Extended Bose–Hubbard model on the simple cubic lattice at fixed chemical potential: moment bootstrap

Each site of the infinite simple cubic lattice holds any number of bosons, n = b†b. A site has 6 neighbours.
H = −Σ_⟨ij⟩ (b_i†b_j + h.c.) + 3 Σ_⟨ij⟩ n_i n_j + 15 Σ n_i(n_i − 1) − 38 Σ n_i.
Bound e, the lowest energy per site over all particle numbers.

Bounds and proved ranges are rounded outwards (lower ends down, upper ends up). Gaps come from the rounded bounds.

For a first lower bound, dropping (b_i − b_j)†(b_i − b_j) ≥ 0 and n_i n_j ≥ 0 from every bond leaves 15n(n − 1) − 44n on each site. For n = 0, 1, 2, … this convex function starts 0, −44, −58, −42, 4, so e ≥ −58.

Trial states give the upper bounds −29.46 from a mean-field product with ⟨n⟩ = 1.11 and |⟨b⟩| = 0.65; −29.57 from a product of clusters of 4 sites.

The bootstrap works with the moments of a large periodic lattice's ground state, which stays a ground state when averaged over the space group, complex conjugation and the global phase. Let 1 be a neighbour of site 0, and average over the choices. Then
e = −38⟨n⟩ + 15⟨b†²b²⟩ − 6⟨b₀†b₁⟩ + 9⟨n₀n₁⟩.
Minimizing this under constraints that the ground state obeys gives a lower bound. For any operators O, the matrix ⟨O†O′⟩ is positive (positivity), and ⟨[H, O]⟩ = 0 (stationarity). As no O can lower the energy, the matrix G(O, O′) = ½⟨O†[H, O′] + O′†[H, O]⟩ is positive too (stability). For example,
G(b, b) = 38⟨n⟩ − 30⟨b†²b²⟩ + 6⟨b₀†b₁⟩ − 18⟨n₀n₁⟩
G(b†, b†) = −38 + 40⟨n⟩ + 30⟨b†²b²⟩ − 6⟨b₀†b₁⟩ + 18⟨n₀n₁⟩
G(n, n) = 6⟨b₀†b₁⟩
G(b², b²) = 46⟨b†²b²⟩ − 60⟨b†³b³⟩ + 12⟨b₀†²b₀b₁⟩ − 36⟨b₀†²b₁†b₀²b₁⟩
G(b†b², b†b²) = 8⟨b†²b²⟩ − 52⟨b†³b³⟩ − 30⟨b†⁴b⁴⟩ + 12⟨b₀†²b₀b₁⟩ − 18⟨b₀†²b₁†b₀²b₁⟩ + 6⟨b₀†³b₀²b₁⟩ − 18⟨b₀†³b₁†b₀³b₁⟩
G(b†², b†²) = −92 + 248⟨n⟩ + 314⟨b†²b²⟩ + 60⟨b†³b³⟩ − 24⟨b₀†b₁⟩ + 144⟨n₀n₁⟩ − 12⟨b₀†²b₀b₁⟩ + 36⟨b₀†²b₁†b₀²b₁⟩
G(b, b†b²) = 8⟨b†²b²⟩ − 30⟨b†³b³⟩ + 6⟨b₀†²b₀b₁⟩ − 18⟨b₀†²b₁†b₀²b₁⟩

The first rung is positivity for the operators 1, b₀², b₀³, and b, b† and n on site 0 and its 6 neighbours. Later rungs add stationarity and stability, which grow with the moments in use, and these groups of operators with their adjoints (not counting any that the first rung has):
hops (12 operators): b_i†b_j, n_j on bonds at site 0
far (36 operators): b within two steps
cubics (62 operators): b_i, n_i b_i, n_i b_j, b_i†b_j² on the hops' bonds
pairs (25 operators): b_i², b_i b_j there
quartics (37 operators): b_i†²b_i², b_i†²b_i b_j, n_i n_j there
integers: ⟨O†(n₀ − m)(n₀ − m − 1)O′⟩ is positive, for m = 0…3 and O of degree 2 or less
Each dual certificate is checked in interval arithmetic. Its residual is controlled by a priori bounds ⟨b†ᵏbᵏ⟩ ≤ 2.5, 3.7, 3.8, 2.3, … for k = 1, 2, …, which follow from G(bᵏ, bᵏ) ≥ 0.

Each row keeps the earlier constraints. Where there was a choice, the first column shows the gap that each candidate would leave, and the best was taken. Gaps to −29.57 are relative to the size of the best trial state's hopping energy, which is 2.68.
gap if added | added | moments | largest matrix | e ≥ | gap | seconds (other candidates excluded)
– | first rung | 9 | 8 | −36.27 | 250% | 0.03
– | stationarity and stability | 23 | 8 | −36.27 | 250% | 0.03
hops 60%, far 250%, cubics 118%, pairs 250%, quartics 203%, integers 216% | hops | 77 | 20 | −31.19 | 60% | 0.09
far 60%, cubics 54%, pairs 59%, quartics 38%, integers 60% | quartics | 175 | 57 | −30.58 | 38% | 0.3
far 38%, cubics 33%, pairs 37%, integers 36% | cubics | 511 | 57 | −30.46 | 33% | 2
far 28%, pairs 33%, integers 31% | far | 774 | 57 | −30.32 | 28% | 4
pairs 28%, integers 27% | integers | 774 | 57 | −30.30 | 27% | 5
– | pairs | 774 | 57 | −30.29 | 27% | 5
The last rung has 43 stationarity equations. Its gap is 59% without stability, 44% without hops, 41% without quartics, 35% without cubics, 31% without far, 28% without integers and still 27% without pairs or without stationarity.

Some optimal moments of the first and last rungs follow. They are uncertified, and quantities at an optimum use their unrounded values. Extremizing a moment on the last rung, with the energy held below the best trial state's, proves a range for it. A dash marks a first-rung moment that isn't in e, or a range that wasn't calculated.
moment | first rung | last rung | proved range
⟨n⟩ | 1.23 | 1.13 | 0.99 to 1.27
⟨b†²b²⟩ | 0.28 | 0.34 | 0.03 to 0.65
⟨b₀†b₁⟩ | 1.23 | 0.60 | 0.16 to 0.83
⟨n₀n₁⟩ | 1.511 | 1.238 | –
⟨b†³b³⟩ | – | 0.010 | –
At the last optimum, G(b, b†b²)² ≤ G(b, b) G(b†b², b†b²) reads 0.696² ≤ 14.0 × 1.75. The bounds leave open whether the density is exactly 1. In all, −30.29 ≤ e ≤ −29.57. Fitted to the last rung's moments, the operator A ≈ b₀ + 2.53n₀b₀ − 0.44 Σ_j b_j + 0.17n₀ Σ_j b_j − 0.29 Σ_j n_j b_j has ⟨A†A⟩ = 0.086 before rounding, against 1.1 for its first term alone, so its square is a nearly tight constraint.

With stationarity, stability, hops, quartics and cubics added, at other chemical potentials:
coefficient of Σ n | e ≥ | trial state's e | ⟨n⟩
−23 | −15.45 | −14.47 | 0.71 to 1.03
−61/2 | −22.56 | −21.92 | 0.88 to 1.12
−91/2 | −39.61 | −38.48 | 1.10 to 1.49
−53 | −50.13 | −48.72 | 1.27 to 1.66